Lowest level of a quantum-well structure with 100 meV barriers

In this cross-section the outer rectangles reach to infinity. The inner columns are 3, 3 and 3 nm wide, and the inner rows, from the top, 5, 6 and 3 nm high.

  1    2   [3]   4    5
  6   [7]  [8]  [9]  10
[11] [12] [13] [14]  15
 16   17   18  [19]  20
 21   22   23   24   25

Brackets mark the well material, with V = 0 and effective mass m = 0.06. Elsewhere V = 100 meV and m = 0.067. Bound the lowest level E of −∇·c∇ + V in the plane, where c = (38.1/m) meV·nm², and its binding energy below the continuum of the quantum wells. Where is the coarse lower bound's slack?

Bounds, including those on the binding energy, are rounded outwards (lower ones down, upper ones up). Gaps and binding energies come from the printed bounds.

In meV and nm, c = 635.0 in the well and 568.7 outside. Motion along any one column or row costs at least that line's one-dimensional lowest level ε.

line | well widths | ε ≥
column 1, 6, 11, 16, 21 | 6 nm | 45.4
column 2, 7, 12, 17, 22 | 11 nm | 23
column 3, 8, 13, 18, 23 | unbounded | 0
column 4, 9, 14, 19, 24 | 14 nm | 16.5
column 5, 10, 15, 20, 25 | no well | 100
row 1, 2, 3, 4, 5 | 3 nm | 73.9
row 6, 7, 8, 9, 10 | 9 nm | 29.5
row 11, 12, 13, 14, 15 | unbounded | 0
row 16, 17, 18, 19, 20 | 3 nm | 73.9
row 21, 22, 23, 24, 25 | no well | 100

The outermost lines put the continuum's edge between 45.4938 and 45.4939. With ε as the potential along the other axis, and the smaller c throughout, the adiabatic bound is E ≥ 32.7 by columns and 29.7 by rows. Hard walls around a 9×11 nm rectangle give E ≤ 635.0×202π²/9801 ≤ 129.2, too high to show binding.

Hersch's method gives each shared border its own number p, and adds p∫ψ² over that border to the energy on one side and −p∫ψ² on the other, which changes nothing in total. Each rectangle then separates into intervals with these Robin coefficients at their ends (c∂ψ/∂n + pψ = 0), and E is at least the lowest rectangle's level. The table gives each interval's two coefficients and its ground state, with rounded constants and coordinates measured within the rectangle, and adds up the exact levels, each rounded down.

rectangle | x ends: ground state | y ends: ground state | level ≥
1 | (open, −126): exp(0.222x) | (−135, open): exp(−0.237y) | 100 − 28.0 − 32.1 = 39.9
2 | (126, −99): sinh(0.147x + 0.80) | (−164, open): exp(−0.288y) | 100 − 12.4 − 47.3 = 40.3
3 | (99, 123): cos(0.327x − 0.45) | (−133, open): exp(−0.209y) | 67.8 − 27.9 = 39.9
4 | (−123, 145): sinh(0.202(3−x) + 1.1) | (−145, open): exp(−0.255y) | 100 − 23.2 − 37.0 = 39.8
5 | (−145, open): exp(−0.255x) | (−114, open): exp(−0.200y) | 100 − 37.0 − 22.9 = 40.1
6 | (open, −109): exp(0.192x) | (−148, 135): cosh(0.262(5−y) + 1.5) | 100 − 20.9 − 39.1 = 40.0
7 | (109, −14): cos(0.200x − 0.71) | (−28, 164): sin(0.151(5−y) + 0.53) | 25.3 + 14.5 = 39.8
8 | (14, 65): cos(0.197x − 0.11) | (−15, 133): cos(0.156y + 0.15) | 24.6 + 15.4 = 40.0
9 | (−65, 206): sin(0.182(3−x) + 0.51) | (−7, 145): cos(0.172y + 0.064) | 21.1 + 18.8 = 39.9
10 | (−206, open): exp(−0.362x) | (−8, 114): cos(0.161y + 0.087) | 100 − 74.7 + 14.7 = 40.0
11 | (open, −46): exp(0.0724x) | (183, 148): cos(0.261y − 0.84) | −3.4 + 43.1 = 39.7
12 | (46, 0): cos(0.150(3−x)) | (197, 28): sin(0.202y + 0.58) | 14.2 + 25.8 = 40.0
13 | (0, 59): cos(0.168x) | (180, 15): sin(0.186y + 0.58) | 17.9 + 21.9 = 39.8
14 | (−59, 203): sin(0.193(3−x) + 0.54) | (127, 7): cos(0.161y − 0.89) | 23.6 + 16.3 = 39.9
15 | (−203, open): exp(−0.357x) | (86, 8): cos(0.148y − 0.80) | 100 − 72.5 + 12.5 = 40.0
16 | (open, −27): exp(0.0475x) | (183, −183): exp(0.322y) | 100 − 1.3 − 58.9 = 39.8
17 | (27, 1): cos(0.125x − 0.36) | (190, −197): cosh(0.348y + 1.9) | 100 + 8.9 − 69.0 = 39.9
18 | (−1, −10): cosh(0.0809x − 0.022) | (190, −180): sinh(0.313y + 1.7) | 100 − 3.8 − 55.9 = 40.3
19 | (10, 182): cos(0.283x − 0.056) | (226, −127): sinh(0.129y + 0.38) | 50.7 − 10.6 = 40.1
20 | (−182, open): exp(−0.320x) | (149, −86): sinh(0.0493y + 0.19) | 100 − 58.3 − 1.4 = 40.3
21 | (open, −25): exp(0.0440x) | (open, −183): exp(0.322y) | 100 − 1.1 − 58.9 = 40.0
22 | (25, −12): cos(0.0809x − 0.50) | (open, −190): exp(0.334y) | 100 + 3.7 − 63.5 = 40.2
23 | (12, 0): cos(0.0830(3−x)) | (open, −190): exp(0.334y) | 100 + 3.9 − 63.5 = 40.4
24 | (0, 109): cos(0.231x) | (open, −226): exp(0.397y) | 100 + 30.3 − 89.9 = 40.4
25 | (−109, open): exp(−0.192x) | (open, −149): exp(0.262y) | 100 − 20.9 − 39.1 = 40.0

Hence E ≥ 39.7, set by rectangle 11. Subdividing tightens this. Each row below uses the optimal p on its grid for the lower bound, and Rayleigh–Ritz with piecewise biquadratic functions for the upper one. Those end in exponential tails.

parts per inner side | per open side | numbers p | lower | upper | gap/binding | time
1 | 1 | 40 | 39.97 | 41.44 | 30% | 8 ms
2 | 2 | 180 | 40.41 | 40.75 | 6.9% | 20 ms
4 | 4 | 760 | 40.533 | 40.575 | 0.85% | 80 ms
8 | 8 | 3120 | 40.5561 | 40.5648 | 0.18% | 0.4 s
16 | 17 | 13284 | 40.5621 | 40.5643 | 0.045% | 2.0 s

It binds by 4.9295 to 4.9318 meV (the table divides by the first), where the adiabatic bound allows 12.8 and the certificate 5.8.

With undivided rectangles, the best p makes all 25 levels equal, and their Lagrange multipliers act as probabilities. On the best trial state the 25 inequalities have a total slack of 40.5643 − 39.97 ≈ 0.59. The shares, uncertified, are:

rectangle | multiplier | trial probability | slack
11 | 25.2% | 23.1% | 23.9%
12 | 12.3% | 13.1% | 8.2%
13 | 12.1% | 12.9% | 1.6%
8 | 9.5% | 9.5% | 2.1%
7 | 8.4% | 7.8% | 9.7%
14 | 6.7% | 7.2% | 0.9%
6 | 5.1% | 5.5% | 41.1%
9 | 5.3% | 5.4% | 0.5%
16 | 3.1% | 2.7% | 1.8%
3 | 2.3% | 2.1% | 1.3%
15 | 1.5% | 1.7% | 0.2%
10 | 1.2% | 1.2% | 0.4%
2 | 1.2% | 1.2% | 2.3%
18 | 1.1% | 1.2% | 0.9%
17 | 1.0% | 1.2% | 0.1%
4 | 1.0% | 1.0% | 1.0%
19 | 0.9% | 1.0% | 0.8%
1 | 0.5% | 0.6% | 1.2%
21 | 0.5% | 0.4% | 0.3%
5 | 0.3% | 0.3% | 0.7%
the other five together | 0.8% | 0.9% | 1.0%